Frustration among ten commuting Pauli strings on six qubits

Each site has a spin ½ with Pauli matrices X, Y, Z, and a string is a product of these. Using the relations among its commuting terms, find the lowest eigenvalue E₀ of
  (a) H = −Y₁Y₂ + 2X₅Y₆ − 2Z₁Z₂X₃ − X₁X₂X₃ + Y₂Y₃Z₄ − X₃Y₄Y₆ − 2Z₄Z₅Z₆ − 2X₁X₂Y₄Y₆ − 2Y₂Z₃X₄Y₆ − 2Y₂Y₃Z₅Z₆
  (b) H = −2Y₁Y₂ − 3X₅Y₆ − 2Y₁Y₃Z₄ − X₃X₄X₅ + X₃X₄Y₆ − 3Z₄Z₅X₆ − Z₄Y₅Z₆ − 3Z₁Z₂Z₃Z₄ − 2X₁Z₂X₄X₅ + 2Y₁Y₃Z₅X₆
  (c) H = −2Y₁X₂ − Y₅Y₆ − X₂Y₃Z₄ − 2Z₄Z₅X₆ − 2Z₄X₅Z₆ − Z₁Y₂X₄Y₅ + 2X₁Z₂X₄Y₆ + 2Z₁Y₂X₄Y₆ + Y₁X₃Y₄Y₅ + Y₁Y₃X₅Z₆
  (d) H = −3Y₁X₂ − 3Y₅Y₆ − 3X₁Z₂Z₃ − 3X₂Y₃X₄ + 2X₄X₅X₆ + X₄Z₅Z₆ + 3Y₁X₃Z₄Y₅ + Y₁Y₃Z₅Z₆ − 3X₂Y₃Z₅Z₆ + 2Z₃Z₄X₅Z₆

(a) Give each string the sign that H favours: g₁ = Y₁Y₂, g₂ = −X₅Y₆, g₃ = Z₁Z₂X₃, g₄ = X₁X₂X₃, g₅ = −Y₂Y₃Z₄, g₆ = X₃Y₄Y₆, g₇ = Z₄Z₅Z₆, g₈ = X₁X₂Y₄Y₆, g₉ = Y₂Z₃X₄Y₆, g₁₀ = Y₂Y₃Z₅Z₆. With the projectors uₖ = (1 − gₖ)/2,
  H = −16 + 2u₁ + 4u₂ + 4u₃ + 2u₄ + 2u₅ + 2u₆ + 4u₇ + 4u₈ + 4u₉ + 4u₁₀.

Where a product is −1, at least one factor is −1. Among the frustrated products are
  g₁g₃g₄ = (−X₁X₂X₃)(X₁X₂X₃) = −1, so u₁ + u₃ + u₄ ≥ 1
  g₅g₇g₁₀ = (−Y₂Y₃Z₅Z₆)(Y₂Y₃Z₅Z₆) = −1, so u₅ + u₇ + u₁₀ ≥ 1
  g₆g₇g₉g₁₀ = (−X₃X₄Z₅X₆)(Y₂Z₃X₄Y₆)(Y₂Y₃Z₅Z₆) = (−Y₂Y₃Z₅Z₆)(Y₂Y₃Z₅Z₆) = −1, so u₆ + u₇ + u₉ + u₁₀ ≥ 1
With weights 2, 2 and 2 they add up to 2u₁ + 2u₃ + 2u₄ + 2u₅ + 2u₆ + 4u₇ + 2u₉ + 4u₁₀ ≥ 6. No coefficient exceeds H's, so E₀ ≥ −16 + 6 = −10.

The strings g₁, g₂, g₃, g₅, g₆ and g₇ are independent, so some state has g₁ = g₂ = g₃ = g₇ = 1, g₅ = g₆ = −1. In it
  g₄ = −g₁g₃ = −1
  g₈ = −g₁g₃g₆ = 1
  g₉ = g₅g₆ = 1
  g₁₀ = −g₅g₇ = 1
It pays for g₄, g₅ and g₆, and has energy −16 + 2 + 2 + 2 = −10. The bounds meet, so E₀ = −10.

(b) Let g₁ = Y₁Y₂, g₂ = X₅Y₆, g₃ = Y₁Y₃Z₄, g₄ = X₃X₄X₅, g₅ = −X₃X₄Y₆, g₆ = Z₄Z₅X₆, g₇ = Z₄Y₅Z₆, g₈ = Z₁Z₂Z₃Z₄, g₉ = X₁Z₂X₄X₅, g₁₀ = −Y₁Y₃Z₅X₆. Then
  H = −20 + 4u₁ + 6u₂ + 4u₃ + 2u₄ + 2u₅ + 6u₆ + 2u₇ + 6u₈ + 4u₉ + 4u₁₀.

Among the frustrated products are
  g₂g₄g₅ = (X₃X₄Y₆)(−X₃X₄Y₆) = −1, so u₂ + u₄ + u₅ ≥ 1
  g₂g₆g₇ = (−Z₄Y₅Z₆)(Z₄Y₅Z₆) = −1, so u₂ + u₆ + u₇ ≥ 1
  g₃g₆g₁₀ = (Y₁Y₃Z₅X₆)(−Y₁Y₃Z₅X₆) = −1, so u₃ + u₆ + u₁₀ ≥ 1
With weights 2, 2 and 4 they add up to 4u₂ + 4u₃ + 2u₄ + 2u₅ + 6u₆ + 2u₇ + 4u₁₀ ≥ 8, so E₀ ≥ −20 + 8 = −12.

The strings g₁, g₂, g₃, g₄, g₆ and g₈ are independent, so some state has g₁ = g₂ = g₃ = g₆ = g₈ = 1, g₄ = −1. In it
  g₅ = −g₂g₄ = 1
  g₇ = −g₂g₆ = −1
  g₉ = −g₃g₄g₈ = 1
  g₁₀ = −g₃g₆ = −1
It pays for g₄, g₇ and g₁₀, and has energy −20 + 2 + 2 + 4 = −12. The bounds meet, so E₀ = −12.

(c) Let g₁ = Y₁X₂, g₂ = Y₅Y₆, g₃ = X₂Y₃Z₄, g₄ = Z₄Z₅X₆, g₅ = Z₄X₅Z₆, g₆ = Z₁Y₂X₄Y₅, g₇ = −X₁Z₂X₄Y₆, g₈ = −Z₁Y₂X₄Y₆, g₉ = −Y₁X₃Y₄Y₅, g₁₀ = −Y₁Y₃X₅Z₆. Then
  H = −15 + 4u₁ + 2u₂ + 2u₃ + 4u₄ + 4u₅ + 2u₆ + 4u₇ + 4u₈ + 2u₉ + 2u₁₀.

Among the frustrated products are
  g₁g₇g₈ = (Z₁Y₂X₄Y₆)(−Z₁Y₂X₄Y₆) = −1, so u₁ + u₇ + u₈ ≥ 1
  g₂g₆g₈ = (Z₁Y₂X₄Y₆)(−Z₁Y₂X₄Y₆) = −1, so u₂ + u₆ + u₈ ≥ 1
  g₁g₃g₅g₁₀ = (Y₁Y₃Z₄)(Z₄X₅Z₆)(−Y₁Y₃X₅Z₆) = (Y₁Y₃X₅Z₆)(−Y₁Y₃X₅Z₆) = −1, so u₁ + u₃ + u₅ + u₁₀ ≥ 1
With weights 2, 2 and 2 they add up to 4u₁ + 2u₂ + 2u₃ + 2u₅ + 2u₆ + 2u₇ + 4u₈ + 2u₁₀ ≥ 6, so E₀ ≥ −15 + 6 = −9.

The strings g₁, g₂, g₃, g₄, g₆ and g₉ are independent, so some state has g₁ = g₂ = g₃ = g₄ = g₆ = g₉ = 1. In it
  g₅ = g₂g₄ = 1
  g₇ = g₁g₂g₆ = 1
  g₈ = −g₂g₆ = −1
  g₁₀ = −g₁g₂g₃g₄ = −1
It pays for g₈ and g₁₀, and has energy −15 + 4 + 2 = −9. The bounds meet, so E₀ = −9.

(d) Let g₁ = Y₁X₂, g₂ = Y₅Y₆, g₃ = X₁Z₂Z₃, g₄ = X₂Y₃X₄, g₅ = −X₄X₅X₆, g₆ = −X₄Z₅Z₆, g₇ = −Y₁X₃Z₄Y₅, g₈ = −Y₁Y₃Z₅Z₆, g₉ = X₂Y₃Z₅Z₆, g₁₀ = −Z₃Z₄X₅Z₆. Then
  H = −24 + 6u₁ + 6u₂ + 6u₃ + 6u₄ + 4u₅ + 2u₆ + 6u₇ + 2u₈ + 6u₉ + 4u₁₀.

Among the frustrated products are
  g₁g₈g₉ = (−X₂Y₃Z₅Z₆)(X₂Y₃Z₅Z₆) = −1, so u₁ + u₈ + u₉ ≥ 1
  g₂g₅g₆ = (X₄Z₅Z₆)(−X₄Z₅Z₆) = −1, so u₂ + u₅ + u₆ ≥ 1
  g₁g₇g₉g₁₀ = (−X₂X₃Z₄Y₅)(X₂Y₃Z₅Z₆)(−Z₃Z₄X₅Z₆) = (Z₃Z₄X₅Z₆)(−Z₃Z₄X₅Z₆) = −1, so u₁ + u₇ + u₉ + u₁₀ ≥ 1
With weights 2, 2 and 4 they add up to 6u₁ + 2u₂ + 2u₅ + 2u₆ + 4u₇ + 2u₈ + 6u₉ + 4u₁₀ ≥ 8, so E₀ ≥ −24 + 8 = −16.

The strings g₁, g₂, g₃, g₄, g₅ and g₇ are independent, so some state has g₁ = g₂ = g₃ = g₄ = g₅ = g₇ = 1. In it
  g₆ = −g₂g₅ = −1
  g₈ = −g₁g₂g₄g₅ = −1
  g₉ = g₂g₄g₅ = 1
  g₁₀ = −g₁g₂g₄g₅g₇ = −1
It pays for g₆, g₈ and g₁₀, and has energy −24 + 2 + 2 + 4 = −16. The bounds meet, so E₀ = −16.